Casimir bounds for Mn₉ as a 9-site fragment of the triangular lattice

All 9 sites are Mn³⁺ (s = 2). H = Σ J Sᵢ·Sⱼ over 12 bonds (model values, cm⁻¹):
J = 10 on 1–2, 1–3, 2–3, 3–5, 3–6, 4–5, 4–8, 5–6, 5–8, 6–7, 6–9, 7–9
Bound E₀, the lowest of its 1,953,125 energies, by splitting H into solvable pieces.

Bounds are rounded outwards (lower ones down, upper ones up). Gaps, the slack and its shares come from the printed numbers.

If H is a sum of pieces, E₀ is at least the sum of their lowest eigenvalues. S(A) sums the spins on the sites A, so S(A)² = Σ s(s+1) + 2Σ Sᵢ·Sⱼ. Two such spins of sizes a and b, coupled to c (written a ⊗ b → c), have S(A)·S(B) = [c(c+1) − a(a+1) − b(b+1)]/2. Images are under the 48 symmetries generated by (7 9), (4 7)(5 6)(8 9), (1 2) and (1 4)(2 8)(3 5).

Minimizing each bond, E₀ ≥ −12×10×2×(2 + 1) = −720. That would need S₃·S(1,2,5,6) = −4×6 = −24, below its minimum −18.

A star is a site with some of its neighbours. A linear program shares the couplings among stars:
  5 S₃·S(1,2,5,6) ≥ −5×2×(8 + 1) = −90; likewise S₅·S(3,4,6,8) and S₆·S(3,5,7,9)
  5 S₁·S(2,3) ≥ −5×2×(4 + 1) = −50; likewise S₂·S(1,3), S₄·S(5,8), S₇·S(6,9), S₈·S(4,5) and S₉·S(6,7)
Pairs in several pieces get their full J: 2×5 = 10 on 1–2, 1–3, 3–5 (and pairs equivalent by symmetry). So E₀ ≥ −3×90 − 6×50 = −570. No weights do better: ⟨Sᵢ·Sⱼ⟩ = −5 on 1–2, 1–3, 2–3, 4–5, 4–8, 5–8, 6–7, 6–9, 7–9; −4 on 3–5, 3–6, 5–6 obeys all such inequalities at this energy. But it makes S(1,2,3)² = 18 + 2×(−3×5) = −12, below its minimum 0.

Adding triangles:
  5 S(1,2,3)² ≥ 0; likewise S(4,5,8)² and S(6,7,9)²
  5 S(3,5,6)² ≥ 0
Subtract the squares' s(s+1) terms, 60×6 = 360. So E₀ ≥ −360.

S(A)², S(B)² and S(A)·S(B) commute, so mixed pieces are solvable too, bonded or not:
  −(5/12) S(1,2,3)·S(4,7,8,9) + (25/12) S(1,2,3)² is least at 0 ⊗ 8 → 8: −(5/12)×0 + (25/12)×0 = 0 [3 images]
  (25/6) S₃·S(1,2,5,6) + (5/6) S(1,2,5,6)² is least at 2 ⊗ 5 → 3: (25/6)×(−12) + (5/6)×30 = −25 [3 images]
  −(5/4) S₃·S(4,7,8,9) + (5/12) S(4,7,8,9)² is least at 2 ⊗ 3 → 5: −(5/4)×6 + (5/12)×12 = −5/2 [3 images]
  (5/3) S₃·S(1,2) + (5/4) S(1,2)² is least at 2 ⊗ 2 → 0: (5/3)×(−6) + (5/4)×6 = −5/2 [3 images]
Pairs in several pieces get their full J: 25/6 + 5/2 + 5/3 + 2×5/6 = 10 on 1–2; 2×25/6 + 5/3 = 10 on 1–3, 3–5; 5/6 − 2×5/12 = 0 on 1–4; 5/3 − 5/12 − 5/4 = 0 on 1–5 (and pairs equivalent by symmetry). Subtract the squares' s(s+1) terms, (165/4)×6 = 495/2. So E₀ ≥ −3×25 − 3×5/2 − 3×5/2 − 495/2 = −675/2.

Any state's mean energy bounds E₀ from above. A collinear state with 2, 4, 6 down frustrates 1–3, 3–5, 5–8, 7–9 and gives −8×40 + 4×40 = −160. In a coupled state Sᵢ acts as gᵢS(A) (projection theorem), with g = 1 at first. Joining A to B adds the energy K times the product S(A)·S(B), where K = Σ J gᵢgⱼ over the bonds between them:
  S₇ with S₉, 2 ⊗ 2 → 1: product (2 − 6 − 6)/2 = −5, K = 10, energy −50; g scales by 1/2 and 1/2.
  S₆ with S(7,9), 2 ⊗ 1 → 1: product (2 − 6 − 2)/2 = −3, K = 2×10×(1/2) = 10, energy −30; g scales by (6 − 3)/2 = 3/2 and −1/2.
  S₁ with S₂, 2 ⊗ 2 → 1: product (2 − 6 − 6)/2 = −5, K = 10, energy −50; g scales by 1/2 and 1/2.
  S₄ with S₈, 2 ⊗ 2 → 1: product (2 − 6 − 6)/2 = −5, K = 10, energy −50; g scales by 1/2 and 1/2.
  S(1,2) with S₃, 1 ⊗ 2 → 1: product (2 − 2 − 6)/2 = −3, K = 2×10×(1/2) = 10, energy −30; g scales by (2 − 3)/2 = −1/2 and 3/2.
  S(4,8) with S₅, 1 ⊗ 2 → 1: product (2 − 2 − 6)/2 = −3, K = 2×10×(1/2) = 10, energy −30; g scales by (2 − 3)/2 = −1/2 and 3/2.
  S(4,5,8) with S(6,7,9), 1 ⊗ 1 → 1: product (2 − 2 − 2)/2 = −1, K = 10×(3/2)×(3/2) = 22.5, energy −22.5; g scales by 1/2 and 1/2.
  S(1,2,3) with S(4…9), 1 ⊗ 1 → 0: product (0 − 2 − 2)/2 = −2, K = 2×10×(3/4)×(3/2) = 22.5, energy −45.
So E₀ ≤ −3×50 − 3×30 − 22.5 − 45 = −307.5, with S = 0.

method | certified E₀ | relative gap to −320.59
12 bonds | ≥ −720.00 | 125%
+ 39 stars | ≥ −570.00 | 78%
+ 4 triangles | ≥ −360.00 | 12%
12 pieces as above | ≥ −337.50 | 5.3%
SDP, ⟨O†O⟩ ≥ 0 for O linear in the spins (5 moments, <0.1 s) | ≥ −360.01 | 12%
SDP, O quadratic (52 moments, 0.1 s) | ≥ −326.81 | 1.9%
collinear | ≤ −160.00 | 50%
coupled | ≤ −307.50 | 4.1%
matrix-product state (19 multiplets kept, S = 0, 2 s) | ≤ −320.59 | 0

Uncertified ⟨Sᵢ·Sⱼ⟩, averaged over images, in the matrix-product state (coupled state in brackets): −3.00 (−5.00) on 1–2, −2.74 (−1.50) on 1–3, −2.20 (−2.25) on 3–5. The last split's slack, −320.59 + 337.5 = 16.91, divides among its pieces by how far their means in that state (from unrounded correlations) exceed their minima:
piece | mean | minimum | share with images
−(5/12) S(1,2,3)·S(4,7,8,9) + (25/12) S(1,2,3)² | 2.35 | 0 | 42%
(25/6) S₃·S(1,2,5,6) + (5/6) S(1,2,5,6)² | −23.38 | −25 | 29%
(5/3) S₃·S(1,2) + 1.25 S(1,2)² | −1.65 | −2.5 | 15%
−1.25 S₃·S(4,7,8,9) + (5/12) S(4,7,8,9)² | −1.69 | −2.5 | 14%